Do the charges −1, −1 and 1 bind at masses 1, 0.9 and ∞?

In the 3D continuum (ħ = 1), three particles with masses 1, 0.9 and ∞ and charges −1, −1 and 1 have
H = p₁²/2 + 5p₂²/9 + 1/r₁₂ − 1/r₁₃ − 1/r₂₃.
E is the bottom of the spectrum, with particle 3 fixed.

Final and intermediate bounds are rounded outwards (lower ones down, upper ones up), with their coefficients rounded in the safe direction. Percentages come from the printed numbers.

1. The threshold. The atom 13 has reduced mass 1 and energy −1/2 and the atom 23 has reduced mass 0.9 and energy −0.45, so binding means E < −1/2.

2. One exponential. Any state's mean energy bounds E from above. Put r₁₂ = x + y, r₁₃ = x + z, r₂₃ = y + z, with volume r₁₂r₁₃r₂₃ dx dy dz. For the weight exp(−αx − βy − γz), let Π = αβγ. In units of 1/Π³, the overlap (the integral of 1) is 2(α + β + γ)(αβ + αγ + βγ) − 4Π, and the integral of 1/r₁₂ is 2α²β² + (α + β + γ)Π. By parts, ψ = e^(−F) has ⟨p²⟩ = ⟨∇²F⟩/2. Between two exponentials with exponents a, b and a′, b′ at a particle, its p² gives (a + b)(a′ + b′) − (ab′ + a′b)(1 − cos θ), with θ the angle there, and the integral of 1 − cos θ₁ is 4α²(β + γ). Take ψ = exp(−6r₁₃ − r₂₃/2).
ψ² has (α, β, γ) = (12, 1, 13), Π = 156 and overlap 2·26·181 − 4·156 = 8788. 1/r₁₂ gives 2·12² + 4056 = 4344, 1/r₁₃ gives 2·156² + 4056 = 52728 and 1/r₂₃ gives 2·13² + 4056 = 4394.
Then p₁² gives 6·52728 = 316368 and p₂² gives (1/2)·4394 = 2197. The kinetic energy is (1/2)·316368 + (5/9)·2197 = 1434641/9 and the net attraction is −4344 + 52728 + 4394 = 52778.
Multiplying the exponents by λ gives ⟨H⟩ ≤ 18.1389λ² − 6.00568λ. At λ ≈ 0.1655, E ≤ −6.00568²/(4·18.1389) ≤ −0.49711. That is 0.58% above −1/2.

3. Two exponentials. Take ψ = φ + χ/2, with φ = exp(2r₁₂ − 5r₁₃ − 6r₂₃) and χ = exp(−6r₁₃ − r₂₃).
φ² has (α, β, γ) = (6, 8, 22), Π = 1056 and overlap 2·36·356 − 4·1056 = 21408. 1/r₁₂ gives 2·48² + 38016 = 42624, 1/r₁₃ gives 2·132² + 38016 = 72864 and 1/r₂₃ gives 2·176² + 38016 = 99968.
Then p₁² gives −2·42624 + 5·72864 = 279072 and p₂² gives −2·42624 + 6·99968 = 514560. The kinetic energy is (1/2)·279072 + (5/9)·514560 = 1276208/3 and the net attraction is −42624 + 72864 + 99968 = 130208.
φχ has (α, β, γ) = (9, 5, 18), Π = 810 and overlap 2·32·297 − 4·810 = 15768. 1/r₁₂ gives 2·45² + 25920 = 29970, 1/r₁₃ gives 2·162² + 25920 = 78408 and 1/r₂₃ gives 2·90² + 25920 = 42120. The three 1 − cos θ give 7452, 2700 and 18144.
Then p₁² gives 18·15768 + 12·7452 = 373248 and p₂² gives 4·15768 + 2·2700 = 68472. The kinetic energy is (1/2)·373248 + (5/9)·68472 = 224664 and the net attraction is −29970 + 78408 + 42120 = 90558.
χ² has (α, β, γ) = (12, 2, 14), Π = 336 and overlap 2·28·220 − 4·336 = 10976. 1/r₁₂ gives 2·24² + 9408 = 10560, 1/r₁₃ gives 2·168² + 9408 = 65856 and 1/r₂₃ gives 2·28² + 9408 = 10976.
Then p₁² gives 6·65856 = 395136 and p₂² gives 10976. The kinetic energy is (1/2)·395136 + (5/9)·10976 = 1832992/9 and the net attraction is −10560 + 65856 + 10976 = 66272.
Relative to φ², the other two have the weights (176/135)³ ≈ 2.2158313 and (1/4)·(22/7)³ ≈ 7.7609329. The sums are about 141531.23 for the norm, 2503856.6 for the kinetic energy and 845201.80 for the attraction.
Multiplying the exponents by λ gives ⟨H⟩ ≤ 17.6912λ² − 5.97183λ. At λ ≈ 0.1688, E ≤ −5.97183²/(4·17.6912) ≤ −0.50396.

4. Bazley's lower bound. Without 1/r₁₂ the ground state is exp(−r₁₃ − 0.9r₂₃), at −1/2 − 0.45 = −0.95, and the next level is 0.3375 higher. The bare ground state has ⟨r₁₂⟩ = 3/2 + 3/1.8 − (3·1² + 7·0.9 + 3·0.9²)/(2·1.9³) ≤ 2.312, so by Cauchy–Schwarz 1/r₁₂ is at least 1/2.312 times its projector. That lifts this one state and leaves the next level where it is.
E ≥ −0.95 + min(1/2.312, 0.3375) = −0.6125.

Result: −0.6125 ≤ E ≤ −0.50396. The system is bound by at least 0.50396 − 1/2 = 0.00396, or about 0.79% of the atom's binding energy, which step 2's state missed. A large basis gives −0.50740 (uncertified), so the proof finds about 54% of the binding.
Step 3's state has ⟨1/r₁₂⟩ ≤ 0.228, ⟨1/r₁₃⟩ ≈ 0.904 and ⟨1/r₂₃⟩ ≈ 0.332. So it stays below −1/2 while the coefficient of 1/r₁₂ is under 1 + 0.00396/0.228 ≥ 1.017.

Second case. Three particles with masses 1, 0.9 and ∞ and charges −1, −0.95 and 1 have
H = p₁²/2 + 5p₂²/9 + 0.95/r₁₂ − 1/r₁₃ − 0.95/r₂₃.

1. The threshold. The atom 13 has reduced mass 1 and energy −1/2 and the atom 23 has reduced mass 0.9 and energy −0.406125, so binding means E < −1/2.

2. One exponential. Take ψ = exp(−6r₁₃ − r₂₃/2).
ψ² has (α, β, γ) = (12, 1, 13), Π = 156 and overlap 2·26·181 − 4·156 = 8788. 1/r₁₂ gives 2·12² + 4056 = 4344, 1/r₁₃ gives 2·156² + 4056 = 52728 and 1/r₂₃ gives 2·13² + 4056 = 4394.
Then p₁² gives 6·52728 = 316368 and p₂² gives (1/2)·4394 = 2197. The kinetic energy is (1/2)·316368 + (5/9)·2197 = 1434641/9 and the net attraction is −0.95·4344 + 52728 + 0.95·4394 = 105551/2.
Multiplying the exponents by λ gives ⟨H⟩ ≤ 18.1389λ² − 6.00540λ. At λ ≈ 0.1655, E ≤ −6.00540²/(4·18.1389) ≤ −0.49706. That is 0.59% above −1/2.

3. Two exponentials. Take ψ = φ + χ/2, with φ = exp(2r₁₂ − 6r₁₃ − 7r₂₃) and χ = exp(−7r₁₃ − r₂₃).
φ² has (α, β, γ) = (8, 10, 26), Π = 2080 and overlap 2·44·548 − 4·2080 = 39904. 1/r₁₂ gives 2·80² + 91520 = 104320, 1/r₁₃ gives 2·208² + 91520 = 178048 and 1/r₂₃ gives 2·260² + 91520 = 226720.
Then p₁² gives −2·104320 + 6·178048 = 859648 and p₂² gives −2·104320 + 7·226720 = 1378400. The kinetic energy is (1/2)·859648 + (5/9)·1378400 = 10760416/9 and the net attraction is −0.95·104320 + 178048 + 0.95·226720 = 294328.
φχ has (α, β, γ) = (11, 6, 21), Π = 1386 and overlap 2·38·423 − 4·1386 = 26604. 1/r₁₂ gives 2·66² + 52668 = 61380, 1/r₁₃ gives 2·231² + 52668 = 159390 and 1/r₂₃ gives 2·126² + 52668 = 84420. The three 1 − cos θ give 13068, 4608 and 29988.
Then p₁² gives 28·26604 + 14·13068 = 927864 and p₂² gives 5·26604 + 2·4608 = 142236. The kinetic energy is (1/2)·927864 + (5/9)·142236 = 542952 and the net attraction is −0.95·61380 + 159390 + 0.95·84420 = 181278.
χ² has (α, β, γ) = (14, 2, 16), Π = 448 and overlap 2·32·284 − 4·448 = 16384. 1/r₁₂ gives 2·28² + 14336 = 15904, 1/r₁₃ gives 2·224² + 14336 = 114688 and 1/r₂₃ gives 2·32² + 14336 = 16384.
Then p₁² gives 7·114688 = 802816 and p₂² gives 16384. The kinetic energy is (1/2)·802816 + (5/9)·16384 = 3694592/9 and the net attraction is −0.95·15904 + 114688 + 0.95·16384 = 115144.
Relative to φ², the other two have the weights (1040/693)³ ≈ 3.379872 and (1/4)·(65/14)³ ≈ 25.02050. The sums are about 539758.0 for the norm, 13301880 for the kinetic energy and 3787985 for the attraction.
Multiplying the exponents by λ gives ⟨H⟩ ≤ 24.6442λ² − 7.01793λ. At λ ≈ 0.1424, E ≤ −7.01793²/(4·24.6442) ≤ −0.49962.

4. Bazley's lower bound. Without 0.95/r₁₂ the ground state is exp(−r₁₃ − 0.855r₂₃), at −1/2 − 0.406125 = −0.906125, and the next level is 0.30459375 higher. The bare ground state has ⟨r₁₂⟩ = 3/2 + 3/1.71 − (3·1² + 7·0.855 + 3·0.855²)/(2·1.855³) ≤ 2.379, so by Cauchy–Schwarz 0.95/r₁₂ is at least 0.95/2.379 times its projector.
E ≥ −0.906125 + min(0.95/2.379, 0.30459375) ≥ −0.60154.

Result: −0.60154 ≤ E ≤ −1/2, the threshold itself. The trial states reach only −0.49962, so they fail to prove binding. A large basis reaches −0.50162 (uncertified).